Ground-state bootstrap of two planar rotors with chiral coupling

The angles φⱼ have period 2π, and nⱼ = −i ∂/∂φⱼ has no cut-off. H = n₁² + n₂² + V, with
  V = −6 cos 2φ₁ + 6 sin(φ₁ − φ₂) − 6 cos 2φ₂.
Bound the ground energy E₀ on both sides.

Bounds are rounded outwards (lower ones down, upper ones up). Gaps and growth factors come from the printed numbers.

The ground state is invariant under (φ₁, φ₂) → (−φ₁, −φ₂ + π), (φ₁, φ₂) → (φ₁ + π, φ₂ + π) and (φ₁, φ₂) → (φ₂, φ₁ + π). For an angle θ, write i[H, θ] = 2κm with [θ, m] = i, and V′ = i[m, V]. The stationarity of m sin tθ is the recursion 2κt⟨m cos tθ m⟩ = ⟨V′ sin tθ⟩ − ½κt³⟨cos tθ⟩. For instance, at t = 1:
  θ = 2φ₁: κ = 4, m = 0.5n₁, V′ = 6 sin 2φ₁ + 3 cos(φ₁ − φ₂)
    ⟨m cos θ m⟩ = (6 − 4⟨cos 2φ₁⟩ + 3⟨sin(φ₁ + φ₂)⟩ − 6⟨cos 4φ₁⟩ + 3⟨sin(3φ₁ − φ₂)⟩)/16
  θ = φ₁ − φ₂: κ = 2, m = 0.5n₁ − 0.5n₂, V′ = 6 sin 2φ₁ + 6 cos(φ₁ − φ₂) − 6 sin 2φ₂
    ⟨m cos θ m⟩ = 1.5⟨cos(φ₁ + φ₂)⟩ − 0.25⟨cos(φ₁ − φ₂)⟩ − 0.75⟨cos(3φ₁ − φ₂)⟩ + 0.75⟨sin(2φ₁ − 2φ₂)⟩ − 0.75⟨cos(φ₁ − 3φ₂)⟩

For a real periodic F, H is the local energy ε = (H exp F)/exp F plus a positive form in the operators ∂ⱼ − ∂ⱼF. Take
  F = 0.7 cos 2φ₁ − 0.9 sin(φ₁ − φ₂) + 0.7 cos 2φ₂
  ∂₁F = −1.4 sin 2φ₁ − 0.9 cos(φ₁ − φ₂)
  ∂₂F = 0.9 cos(φ₁ − φ₂) − 1.4 sin 2φ₂
  ε = −2.77 − 3.2 cos 2φ₁ + 4.2 sin(φ₁ − φ₂) − 3.2 cos 2φ₂ + 0.98 cos 4φ₁ − 1.26 sin(3φ₁ − φ₂) − 0.81 cos(2φ₁ − 2φ₂) − 1.26 sin(φ₁ − 3φ₂) + 0.98 cos 4φ₂
A sum of squares proves ε ≥ −8.3, so E₀ ≥ −8.3. With more harmonics,
  F = 0.84 cos 2φ₁ − 1.01 sin(φ₁ − φ₂) + 0.84 cos 2φ₂ − 0.03 cos 4φ₁ + 0.04 sin(3φ₁ − φ₂) + 0.04 sin(φ₁ − 3φ₂) − 0.03 cos 4φ₂
  ε = −3.8729 − 2.2768 cos 2φ₁ + 3.5768 sin(φ₁ − φ₂) − 2.2768 cos 2φ₂ + 0.9312 cos 4φ₁ + 0.054 sin(3φ₁ + φ₂) − 1.2968 sin(3φ₁ − φ₂) − 0.0096 cos(2φ₁ + 2φ₂) − 1.0201 cos(2φ₁ − 2φ₂) − 0.054 sin(φ₁ + 3φ₂) − 1.2968 sin(φ₁ − 3φ₂) + 0.9312 cos 4φ₂ − 0.2016 cos 6φ₁ + 0.3228 sin(5φ₁ − φ₂) + 0.1616 cos(4φ₁ − 2φ₂) + 0.1344 sin(3φ₁ − 3φ₂) + 0.1616 cos(2φ₁ − 4φ₂) + 0.3228 sin(φ₁ − 5φ₂) − 0.2016 cos 6φ₂ + 0.0072 cos 8φ₁ − 0.0144 sin(7φ₁ − φ₂) − 0.008 cos(6φ₁ − 2φ₂) − 0.0048 sin(5φ₁ − 3φ₂) − 0.0096 cos(4φ₁ − 4φ₂) − 0.0048 sin(3φ₁ − 5φ₂) − 0.008 cos(2φ₁ − 6φ₂) − 0.0144 sin(φ₁ − 7φ₂) + 0.0072 cos 8φ₂
Now ε ≥ −7.8, so E₀ ≥ −7.8.

At level L, an operator O combines products of up to L of V's exponentials, and of up to L − 1 with one nⱼ. Every state has ⟨O†O⟩ ≥ 0, and the ground state is stationary and has ⟨O†[H, O]⟩ ≥ 0 too. The least and greatest ⟨H⟩ that they allow bound E₀, by exactly checked semidefinite duals. The gap is from the lower bound to the best trial energy, relative to the zero-point energy, E₀ − min V ≈ 6.21.

L | operators | lower, from ⟨O†O⟩ alone | lower | upper | gap | seconds
1 | 9 | −8.15 | −7.90 | none | 0.11 | 0.09
2 | 35 | −7.296 | −7.223 | −5.66 | 0.0027 | 0.3
3 | 85 | −7.219 | −7.20626 | −6.84 | 2.7×10⁻⁵ | 3
4 | 159 | −7.2083 | −7.2060951 | −6.95 | 9.3×10⁻⁷ | 16

Trial states give E₀ ≤ −7.03 (a product state) and E₀ ≤ −7.2060893 (all |nⱼ| ≤ 15). With constraints left out at level 2:

restriction | lower | distance from the best trial energy grows by
only multiples of one term's angle | −7.255 | ×2.9
⟨O†[H, O]⟩ ≥ 0 only at level 1, stationarity kept | −7.292 | ×5.1
no product of two exponentials | −7.36 | ×9.1
no new operator uses 2φ₁ or 2φ₂ | −7.65 | ×26
no new operator uses φ₁ − φ₂ | −7.292 | ×5.1

The constraints bound other means too. The last two columns are uncertified.

mean of | certified at level 2, with ⟨H⟩ ≤ the trial energy | an optimum of ⟨O†O⟩ ≥ 0 at level 1 | product state
sin(φ₁ − φ₂) | [−0.490, −0.454] | −0.50 | −0.43
cos 2φ₁ | [0.556, 0.597] | 0.60 | 0.61
n₁² | [1.20, 1.36] | 1.02 | 1.43
n₁n₂ | [−0.207, −0.148] | −0.22 | 0 within 10⁻⁴

The harmonic approximation min V + ½Σω, with min V ≈ −13.416 and ω ≈ 6.55, 7.33, gives −6.476, which is provably too high.